Proving the ground-state spin of a seven-site cluster with 15 bonds as the repulsion varies

The seven sites have one orbital each, and the 15 bonds are 1–2–3–4–5–6, 1–6, 1–7, 2–5, 2–6, 2–7, 3–6, 3–7, 4–6, 4–7 and 5–7. The Hamiltonian is H = −t Σ hᵢⱼ + U Σ nᵢ↑nᵢ↓, where hᵢⱼ = Σσ (c†ᵢσ cⱼσ + h.c.) hops along a bond. Here t = 1, so energies are in units of t.

E(S) is the finite model's lowest energy with four electrons and total spin S. Which spin is lowest at each point of 3 ≤ U ≤ 8?

Lower bounds are rounded down, intervals where the spin is proved are rounded inwards, and those that contain a crossing outwards. Percentages come from the printed intervals.

The one-electron levels are −4.366, −0.670, 0 (twice), 0.550, 2 and 2.487, so four free electrons close a shell below a gap of 0.670. Values on a grid prove nothing in between, but each E is a minimum of functions linear in U, and so is concave. It therefore lies above the chord through any two lower bounds, between their points, and below the straight line ⟨H(U)⟩ of any one trial state, whose slope is that state's number of doubly occupied sites. The lower bounds below come from verified Cholesky factorizations (the numbers of multiplets are 196 for S = 0 and 210 for S = 1; 0.1 s in all), and the lines from the lowest state at each point, rounded upwards.

U | E(0) ≥ | line above E(0) | E(1) ≥ | line above E(1) | other spins ≥
3 | −8.5747 | −9.5948 + 0.3401U | −8.4507 | −9.1835 + 0.2444U | −5.0365
4.5 | −8.1416 | −9.2418 + 0.2446U | −8.1263 | −8.9843 + 0.1907U | −5.0365
5 | −8.0254 | −9.1302 + 0.221U | −8.0347 | −8.9145 + 0.176U | −5.0365
6 | −7.8244 | −8.9209 + 0.1828U | −7.8718 | −8.775 + 0.1506U | −5.0365
8 | −7.5304 | −8.4839 + 0.1192U | −7.6114 | −8.5099 + 0.1124U | −5.0365

The lines above E(1) from U = 6 and 8 meet at U ≈ 6.93979, at a height of −7.7299. The nearest rival chord, under E(0), is at −7.6863 there and clears both ends too, so S = 1 on that whole interval. Between U = 4.5 and 5, the chord under E(1) minus the line −9.2418 + 0.2446U above E(0) goes from 0.0148 to −0.0159, which gives S = 0 from 4.5 up to 4.741. Between U = 5 and 4.5, the chord under E(0) minus the line −8.9145 + 0.176U above E(1) goes from 0.0091 to −0.0191, which gives S = 1 from 5 down to 4.84. The points were chosen one at a time, each near the middle of a long stretch that was still open. Using every interval's chords and the lines from its two ends, they decide this much:

point added | proved | share of the range left open
3 and 8 | S = 0 on (3, 3.71); S = 1 on (7.17, 8) | 69%
6 | S = 0 on (3, 3.84); S = 1 on (5.53, 8) | 34%
5 | S = 0 on (3, 4.26); S = 1 on (4.91, 8) | 13%
4.5 | S = 0 on (3, 4.74); S = 1 on (4.84, 8) | 2.0%

The singlet and the triplet cross somewhere in 4.74 ≤ U ≤ 4.84. At U = 5 their lines' slopes are 0.221 and 0.176, so raising U favours the triplet.